Which excitation classes a density-matrix bound needs: the H₆²⁺ prism at 2 Å, (4e, 6o)

The 6 protons form a triangular prism, whose edges all have the length 2 Å. H is the Coulomb Hamiltonian of 4 electrons in all 6 orbitals of STO-6G, taken as natural orbitals of the lowest ¹A₁. This finite model is defined by its integrals in double precision, and its lower bounds say nothing about the continuum.

Orbitals (C2v labels; main atomic weights):
1 (a₁), 2 (b₂): σ
3 (a₁): mixed; H3/H6 1s 67%, H1/H2/H4/H5 1s 33%
4 (b₁): mixed; H1/H2/H4/H5 1s 100%
5 (a₂): σ*
6 (b₂): σ*; H3/H6 1s 67%, H1/H2/H4/H5 1s 33%

The determinant Φ with occupations |220000⟩ lies at −1.6909 hartree. E is H's lowest singlet eigenvalue, in millihartree (mEh) from there, and −E will be called the correlation energy. If operators are sorted by whether each index is filled or empty in Φ, which classes tighten the lower bound?

Energy bounds are rounded outwards (lower ones down, upper ones up). The gaps and percentages that follow come from the printed numbers.

⟨H⟩ is linear in the one- and two-electron density matrices (the moments), so its minimum under conditions that every state obeys is a lower bound, here certified in interval arithmetic. The minimizing moments are called the optimum. With annihilators a, occupations n = a†a and their total N, ⟨B†B⟩ ≥ 0 for any linear combination B of monomials aa (D), a†a† (Q) or a†a (G). For aaa (T1) or a†aa (T2), the three-electron terms cancel in ⟨B†B + BB†⟩ ≥ 0. The moments are spin-invariant, and obey the sum rules ⟨X(N − 4)⟩ = ⟨XS_z⟩ = 0 for X = 1 or a†a.

Full CI (33 ¹A₁ functions) gives a state Ψ with the leading weights |220000⟩ 0.711, |110110⟩ 0.060, |111001⟩ 0.060, |202000⟩ 0.041, |200200⟩ 0.041, |022000⟩ 0.014 and occupations 1.746, 1.624, 0.203, 0.203, 0.112, 0.112. Ψ proves E ≤ −202.328 and is numerically exact, so a lower bound's gap to that is its own slack. DQG gives E ≥ −217.00 in 0.03 s, a gap of 14.672 mEh, or 7.3% of the correlation energy.

Write o for an annihilator on the filled orbitals 1 and 2, and v for one on the empty 3, 4, 5 and 6. The column Φ has ⟨B†B⟩, or ⟨B†B + BB†⟩, in Φ for a monomial B on distinct spin orbitals. Moments are uncertified. Barring one class of monomials from the B of DQG gives:
class | monomials | Φ | E ≥ without it | factor on the gap
oo (D) | C(4,2) = 6 | 1 | −381.2 | ×12.2
ov (D) | 4×8 = 32 | 0 | −389.0 | ×12.7
vv (D) | C(8,2) = 28 | 0 | −391.6 | ×12.9
o†o† (Q) | C(4,2) = 6 | 0 | −217.00 | ×1.00
o†v† (Q) | 4×8 = 32 | 0 | −217.00 | ×1.00
v†v† (Q) | C(8,2) = 28 | 1 | −217.00 | ×1.00
o†o (G) | 4×4 = 16 | 0 | −267.6 | ×4.45
o†v (G) | 4×8 = 32 | 0 | −274.2 | ×4.90
v†o (G) | 8×4 = 32 | 1 | −273.9 | ×4.88
v†v (G) | 8×8 = 64 | 0 | −321.0 | ×8.09

Without vv, the optimum violates D, for example on orbitals 3, 4 [mixed]. Take B₁ = a₃↓a₃↑ and B₂ = a₄↓a₄↑.
rounded mean of | Ψ | optimum
B₁†B₁ = n₃↑n₃↓ | 0.067 | 0.040
B₂†B₂ = n₄↑n₄↓ | 0.067 | 0.040
B₁†B₂ = a†₃↑a†₃↓a₄↓a₄↑ | 0.057 | −0.162
In the last column the cross term's size exceeds the Cauchy–Schwarz limit √(0.040×0.040) = 0.040. For B = B₁ + B₂, ⟨B†B⟩ = 0.040 + 0.040 − 2×0.162 = −0.244, against 0.248 in Ψ.

Without v†v, the optimum violates G, for example on orbitals 1 [σ] and 3 [mixed]. Take B₁ = a†₃↑a₃↓ and B₂ = a†₁↑a₃↓.
rounded mean of | Ψ | optimum
B₁†B₁ = (1−n₃↑)n₃↓ = n₃↓ − n₃↑n₃↓ | 0.034 | 0.183
B₂†B₂ = (1−n₁↑)n₃↓ = n₃↓ − n₁↑n₃↓ | 0.041 | 0.018
B₁†B₂ = −n₃↓a†₁↑a₃↑ | 0.004 | 0.188
In the last column the cross term's size exceeds the Cauchy–Schwarz limit √(0.183×0.018) = 0.057. For B = B₁ − B₂, ⟨B†B⟩ = 0.183 + 0.018 − 2×0.188 = −0.175, against 0.067 in Ψ.

Now add one three-index class to DQG. An eigenvalue is the least value of a condition's mean square over B with coefficients of norm 1, here at the DQG optimum (– if above −10⁻⁵).
class | monomials | Φ | eigenvalue | E ≥ | gap closed
ooo (T1) | C(4,3) = 4 | 1 | – | −217.00 | 0%
oov (T1) | C(4,2)×8 = 48 | 0 | – | −217.00 | 0%
ovv (T1) | 4×C(8,2) = 112 | 0 | – | −217.00 | 0%
vvv (T1) | C(8,3) = 56 | 1 | – | −217.00 | 0%
o†oo (T2) | 4×C(4,2) = 24 | 0 | – | −217.00 | 0%
o†ov (T2) | 4×4×8 = 128 | 0 | −0.0066 | −216.97 | 0.2%
o†vv (T2) | 4×C(8,2) = 112 | 1 | – | −217.00 | 0%
v†oo (T2) | 8×C(4,2) = 48 | 1 | – | −217.00 | 0%
v†ov (T2) | 8×4×8 = 256 | 0 | −0.0085 | −216.55 | 3.1%
v†vv (T2) | 8×C(8,2) = 224 | 0 | −0.011 | −216.53 | 3.2%

Within v†vv, the DQG optimum violates T2, for example on orbitals 3, 4 [mixed] and 5, 6 [σ*]. Take B₁ = a†₆↑a₅↑a₄↑, B₂ = a†₅↓a₅↑a₃↓ and B₃ = a†₅↓a₆↓a₄↑ (braces are anticommutators).
rounded mean of | Ψ | DQG
{B₁†, B₁} = n₄↑n₅↑(1−n₆↑) + (1−n₄↑)(1−n₅↑)n₆↑ = n₆↑ + n₄↑n₅↑ − n₄↑n₆↑ − n₅↑n₆↑ | 0.055 | 0.035
{B₂†, B₂} = n₃↓n₅↑(1−n₅↓) + (1−n₃↓)(1−n₅↑)n₅↓ | 0.035 | 0.033
{B₃†, B₃} = n₄↑(1−n₅↓)n₆↓ + (1−n₄↑)n₅↓(1−n₆↓) | 0.021 | 0.013
{B₁†, B₂} = −[n₅↑ + (1−n₅↑)]a†₄↑a†₅↓a₆↑a₃↓ = −a†₄↑a†₅↓a₆↑a₃↓ | −0.032 | −0.033
{B₁†, B₃} = [n₄↑ + (1−n₄↑)]a†₅↑a†₅↓a₆↓a₆↑ = a†₅↑a†₅↓a₆↓a₆↑ | 0.020 | 0.017
{B₂†, B₃} = [(1−n₅↓) + n₅↓]a†₃↓a†₅↑a₆↓a₄↑ = a†₃↓a†₅↑a₆↓a₄↑ | −0.003 | 0.000
For B = B₁ + B₂ − B₃, the last column gives ⟨B†B + BB†⟩ = 0.035 + 0.033 + 0.013 − 2×0.033 − 2×0.017 − 2×0.000 = −0.019, against 0.013 in Ψ. Alone, this 3×3 block gives E ≥ −216.91, closing 0.6% of the gap.

Two classes in the same B also bring their cross terms. The best six of the 21 pairs within T1 or T2:
pair | their separate shares | E ≥ | gap closed
v†ov with v†vv | 3.1% and 3.2% | −213.31 | 25%
o†ov with v†ov | 0.2% and 3.1% | −214.64 | 16%
oov with vvv | 0% and 0% | −216.01 | 6.7%
o†ov with v†vv | 0.2% and 3.2% | −216.22 | 5.3%
o†vv with v†ov | 0% and 3.1% | −216.23 | 5.2%
o†oo with v†ov | 0% and 3.1% | −216.45 | 3.7%

Across v†ov and v†vv, the DQG optimum violates T2, for example on orbitals 1 [σ], 3, 4 [mixed] and 5 [σ*]. Take B₁ = a†₄↓a₄↑a₁↑, B₂ = a†₅↓a₅↑a₃↑ and B₃ = a†₄↓a₄↑a₃↑, with {B₁†, B₂} = 0.
rounded mean of | Ψ | DQG
{B₁†, B₁} = n₁↑n₄↑(1−n₄↓) + (1−n₁↑)(1−n₄↑)n₄↓ = n₄↓ + n₁↑n₄↑ − n₁↑n₄↓ − n₄↑n₄↓ | 0.025 | 0.035
{B₂†, B₂} = n₃↑n₅↑(1−n₅↓) + (1−n₃↑)(1−n₅↑)n₅↓ | 0.034 | 0.035
{B₃†, B₃} = n₃↑n₄↑(1−n₄↓) + (1−n₃↑)(1−n₄↑)n₄↓ | 0.034 | 0.031
{B₁†, B₃} = [n₄↑(1−n₄↓) − (1−n₄↑)n₄↓]a†₁↑a₃↑ = (n₄↑ − n₄↓)a†₁↑a₃↑ | −0.004 | −0.023
{B₂†, B₃} = [n₃↑ + (1−n₃↑)]a†₄↓a†₅↑a₅↓a₄↑ = a†₄↓a†₅↑a₅↓a₄↑ | −0.031 | −0.032
For B = B₁ + 2B₂ + 2B₃, the last column gives ⟨B†B + BB†⟩ = 0.035 + 4×0.035 + 4×0.031 − 4×0.023 − 8×0.032 = −0.049, against 0.033 in Ψ. Alone, this 3×3 block gives E ≥ −216.90, closing 0.7% of the gap.

Across o†ov and v†ov, the DQG optimum violates T2, for example on orbitals 1, 2 [σ] and 3 [mixed]. Take B₁ = a†₂↓a₃↑a₂↑, B₂ = a†₃↓a₃↑a₁↑ and B₃ = a†₁↓a₃↑a₁↑.
rounded mean of | Ψ | DQG
{B₁†, B₁} = n₂↑(1−n₂↓)n₃↑ + (1−n₂↑)n₂↓(1−n₃↑) = n₂↓ − n₂↑n₂↓ + n₂↑n₃↑ − n₂↓n₃↑ | 0.069 | 0.052
{B₂†, B₂} = n₁↑n₃↑(1−n₃↓) + (1−n₁↑)(1−n₃↑)n₃↓ | 0.025 | 0.035
{B₃†, B₃} = n₁↑(1−n₁↓)n₃↑ + (1−n₁↑)n₁↓(1−n₃↑) | 0.051 | 0.023
{B₁†, B₂} = −[n₃↑ + (1−n₃↑)]a†₂↑a†₃↓a₂↓a₁↑ = −a†₂↑a†₃↓a₂↓a₁↑ | 0.000 | 0.000
{B₁†, B₃} = [n₃↑ + (1−n₃↑)]a†₁↓a†₂↑a₂↓a₁↑ = a†₁↓a†₂↑a₂↓a₁↑ | −0.055 | −0.031
{B₂†, B₃} = −[n₁↑n₃↑ − (1−n₁↑)(1−n₃↑)]a†₁↓a₃↓ = (1 − n₁↑ − n₃↑)a†₁↓a₃↓ | 0.004 | 0.023
For B = B₁ − B₂ + 2B₃, the last column gives ⟨B†B + BB†⟩ = 0.052 + 0.035 + 4×0.023 − 2×0.000 − 4×0.031 − 4×0.023 = −0.037, against 0.062 in Ψ. Alone, this 3×3 block gives E ≥ −216.92, closing 0.5% of the gap.

From the best pair, classes are added according to the eigenvalue that they expose at the last optimum.
added | eigenvalue | spin-adapted operators | E ≥ | gap over −E | DQG gap closed | seconds
v†ov, v†vv | −0.021 | 184 | −213.31 | 5.4% | 25% | 0.08
o†vv | −0.0082 | 228 | −211.76 | 4.7% | 36% | 0.1
o†oo | −0.021 | 238 | −204.50 | 1.1% | 85% | 0.1
o†ov | −0.0018 | 286 | −204.36 | 1.0% | 86% | 0.1
v†oo | −0.0024 | 306 | −203.740 | 0.70% | 90% | 0.1
ooo, oov, ovv, vvv | not calculated | 396 | −203.740 | 0.70% | 90% | 0.2

With 46% of the operators, v†ov and v†vv bring 28% of what all of T1 and T2 bring.